Magnetization steps of spins 1 on a nonagonal antiprism

All 18 sites have spin s = 1. H = Σ J Sᵢ·Sⱼ over 36 bonds:
J = 1 on the path 1–2–…–18, 1–9, 1–10, 1–11, 2–11, 2–12, 3–12, 3–13, 4–13, 4–14, 5–14, 5–15, 6–15, 6–16, 7–16, 7–17, 8–17, 8–18, 9–18, 10–18
Bound the lowest energy E(S) of each total spin. With M the total Sᶻ, which M are provably the ground state's in H − hM?

Bounds on E(S) are rounded outwards (lower ones down, upper ones up), and the largest ε is rounded up. Gaps, steps and percentages come from the printed numbers.

The polarized state has E(18) = 36×1 = 36. A magnon Σ uᵢS⁻ᵢ lowers this by ε if εuᵢ = Σⱼ J sⱼ(uᵢ − uⱼ). Here Σⱼ J sⱼ is 4 on every site, which leads to ε(ε − 4)³(ε − 6)²(ε³ − 12ε² + 39ε − 19)²(ε³ − 12ε² + 45ε − 51)² = 0. The largest ε is the top root of ε³ − 12ε² + 39ε − 19, just under 6.2267 (2-fold). With each spin split into 2s spins 1/2, magnons are bosons whose hard cores and SᶻSᶻ repulsion (J > 0) only raise the energy, so E(18 − k) ≥ 36 − 6.2267k, and ε is the saturation field.

For S = 1, split H − 1.5M into solvable pieces and their symmetry images, whose minima add up to a lower bound. S(A) sums the spins on the sites A, and a ⊗ b → c gives the sizes of two spins and of their sum. M′ is a piece's own M:
  0.25 S₁·S(2,9) is least at 1 ⊗ 2 → 1: 0.25×(−3) = −0.75 [18 images]
  0.25 S(1,2,11)² − 0.5M′ is least at spin 0: 0.25×0 − 0.5×0 = 0 [18 images]
Bonds in several pieces get their full J: 0.5 + 2×0.25 = 1 on 1–2; 2×0.5 = 1 on 1–10 (and bonds equivalent by symmetry). The pieces' fields total 3×0.5 = 1.5 on every site. Subtract the squares' s(s+1) terms, 27. The sum is −18×0.75 − 27 = −40.5, so at M = S, E(S) ≥ −40.5 + 1.5S.

A moment bound minimizes ⟨H⟩ requiring only ⟨O†O⟩ ≥ 0 for spin polynomials O of a given degree (at degree 3, scalars and vectors on connected sites), and that S² acts as S(S+1) in the moments used. From degree 2 it also uses two facts about a sector's lowest state: ⟨[H, Sᵢ·Sⱼ×Sₖ]⟩ = 0, and ⟨[O, [H, O]]⟩ ≥ 0 for O = Σ c Sᵢ·Sⱼ. At S = 1 the sizes are 9 (<0.1 s), 398 (1 s) and 1630 (9 s) moments. Certified bounds on E(S), with the pieces retuned for each S:
S | multiplets | magnons ≥ | pieces ≥ | degree 1 ≥ | degree 2 ≥ | degree 3 ≥ | trial ≤
17 | 17 | 29.773 | 29.500 | 12.846 | 29.337 | 29.742 | 29.774
16 | 153 | 23.546 | 23.000 | 6.965 | 23.031 | 23.572 | 23.740
15 | 951 | 17.319 | 16.500 | 1.430 | 17.080 | 17.692 | 17.990
14 | 4539 | 11.093 | 10.000 | −3.758 | 11.484 | 12.137 | 12.540
13 | 17,595 | 4.866 | 3.500 | −8.601 | 6.243 | 6.919 | 7.408
12 | 57,324 | −1.361 | −3.000 | −13.098 | 1.359 | 2.040 | 2.611
11 | 160,548 | −7.587 | −8.000 | −17.250 | −3.168 | −2.499 | −1.841
10 | 392,598 | −13.814 | −13.000 | −21.055 | −7.337 | −6.693 | −5.953
9 | 847,382 | −20.041 | −18.000 | −24.514 | −11.146 | −10.535 | −9.724
8 | 1,626,322 | −26.267 | −22.000 | −27.627 | −14.593 | −14.020 | −13.152
7 | 2,787,966 | −32.494 | −26.000 | −30.395 | −17.674 | −17.141 | −16.232
6 | 4,276,350 | −38.721 | −30.000 | −32.816 | −20.386 | −19.888 | −18.954
5 | 5,860,206 | −44.948 | −32.500 | −34.892 | −22.720 | −22.249 | −21.308
4 | 7,131,024 | −51.174 | −34.500 | −36.622 | −24.670 | −24.213 | −23.289
3 | 7,596,144 | −57.401 | −36.000 | −38.005 | −26.231 | −25.770 | −24.903
2 | 6,857,307 | −63.628 | −37.500 | −39.043 | −27.399 | −26.915 | −26.160
1 | 4,805,595 | −69.854 | −39.000 | −39.735 | −28.167 | −27.640 | −27.056
0 | 1,730,787 | −76.081 | −40.500 | −40.081 | −28.535 | −27.947 | −27.576

Relative to the spectrum's width, about 36 + 27.576 = 63.576, the worst gaps to the trial energies are 76% for magnons (at S = 0), 20% for pieces (at S = 0), 27% for degree 1 (at S = 17), 2.3% for degree 2 (at S = 7) and 1.5% for degree 3 (at S = 5).

M = S is lowest wherever its trial energy − hS is below the lower bound − hS′ of every other spin S′. That proves these steps below saturation:
  M = 17 between h = 29.774 − 23.572 = 6.202 and 36 − 29.774 = 6.226
This, at 17/18 of the full M, spans 0.39% of the saturation field. The table leaves M = 0, 1, 2, 3, 4, 5, 6, 7, 8, 9, 10, 11, 12, 13, 14, 15 and 16 undecided.